Testing the largest local energy for a quadratic-plus-quartic potential in three dimensions

(a) A particle in three dimensions has H = −∇² + V with V = r⁴ − 2r² (ħ²/2m = 1). E₀ is its lowest energy with angular momentum ℓ = 3. Writing ψ = r³Yf(r), with Y a spherical harmonic, makes f a radial function in 9 dimensions, with ∇²f = f″ + 8f′/r and weight r⁸. Let φ > 0 stand for f and have −φ′/φ = W, where W = 2r² − 3r. Prove or refute the claim E₀ ≤ sup Hφ/φ.
(b) As in (a), with V = 4r⁴ − 2r² and W = 4r² − 3r.

Bounds are rounded outwards (lower ones down, upper ones up). Gaps and percentages come from the rounded numbers as printed.

(a) The local energy is U = Hφ/φ = V + div W − W², where div W = W′ + 8W/r. Here
  div W = 20r − 27 and W² = 4r⁴ − 12r³ + 9r²
  U = −3r⁴ + 12r³ − 11r² + 20r − 27
  197/8 − U = 3r⁴ − 12r³ + 11r² − 20r + 413/8 = 3(r² − 2r − 4/3)² + 7(r − 18/7)² + 1/168 ≥ 0
so sup U ≤ 197/8 < 24.63. As φ = e^(3r²/2 − 2r³/3) decays, its energy is an average of U, and the claim is true.

The other half of Barta's inequality, E₀ ≥ inf U, holds for any other W too, and needs no decay. With W = ar, U = r⁴ − (a² + 2)r² + 9a, and inf U is largest near a = 1.76. For W = 5r/3,
  div W = 15 and W² = 25r²/9
  U = r⁴ − 43r²/9 + 15
  U − 37/4 = r⁴ − 43r²/9 + 23/4 = (r² − 43/18)² + 7/162 ≥ 0
so E₀ ≥ 37/4 = 9.25.

Upper bound. Take f = χ = e^(−r²), so that f′/χ = −2r. Averaging over the normalized χ², ⟨rⁿ⁺²⟩/⟨rⁿ⟩ = (n + 9)/4, so ⟨r²⟩ = 9/4 and ⟨r⁴⟩ = 99/16. Then
  kinetic = ⟨4r²⟩ = 9
  potential = ⟨r⁴ − 2r²⟩ = 99/16 − 9/2 = 27/16
and E₀ ≤ 9 + 27/16 = 171/16 < 10.69.

So 9.25 ≤ E₀ ≤ 10.69, a gap of 13% of the height above the bottom of the well (11.5). Numerically (uncertified) E₀ ≈ 10.500. On the same scale the lower bound misses it by 11%, and the upper bounds 24.63 and 10.69 by 123% and 1.7%.

(b) Here
  div W = 40r − 27 and W² = 16r⁴ − 24r³ + 9r²
  U = −12r⁴ + 24r³ − 11r² + 40r − 27
  115/4 − U = 12r⁴ − 24r³ + 11r² − 40r + 223/4 = 12(r² − r − 7/8)² + 20(r − 61/40)² + 1/20 ≥ 0
so sup U ≤ 115/4 = 28.75. As φ = e^(3r²/2 − 4r³/3) decays, its energy is an average of U, and the claim is true.

With W = br² + a, U = (4 − b²)r⁴ − (2ab + 2)r² + 10br − a² + 8a/r, and inf U is largest near a = 1.07 and b = 1.94. For W = 31r²/16 + 17/16,
  div W = 155r/8 + 17/(2r) and W² = 961r⁴/256 + 527r²/128 + 289/256
  U = 63r⁴/256 − 783r²/128 + 155r/8 − 289/256 + 17/(2r)
  r(U − 417/20) = 63r⁵/256 − 783r³/128 + 155r²/8 − 28133r/1280 + 17/2 = (r − 1)²[(63/256)r(r − 2)² + (189/128)(r − 181/84)² + 3177/71680] + (49/40)(r − 8/7)² ≥ 0
so E₀ ≥ 417/20 = 20.85.

Upper bound. Take f = χ = r e^(−2r²), so that f′/χ = 1/r − 4r. Averaging over the normalized χ², ⟨rⁿ⁺²⟩/⟨rⁿ⟩ = (n + 11)/8, so ⟨1/r²⟩ = 8/9, ⟨r²⟩ = 11/8 and ⟨r⁴⟩ = 143/64. Then
  kinetic = ⟨16r² − 8 + 1/r²⟩ = 22 − 8 + 8/9 = 134/9
  potential = ⟨4r⁴ − 2r²⟩ = 143/16 − 11/4 = 99/16
and E₀ ≤ 134/9 + 99/16 = 3035/144 < 21.077.

So 20.850 ≤ E₀ ≤ 21.077, a gap of 1.1% of the height above the bottom of the well (21.3). Numerically (uncertified) E₀ ≈ 21.0306. On the same scale the lower bound misses it by 0.85%, and the upper bounds 28.750 and 21.077 by 36% and 0.22%.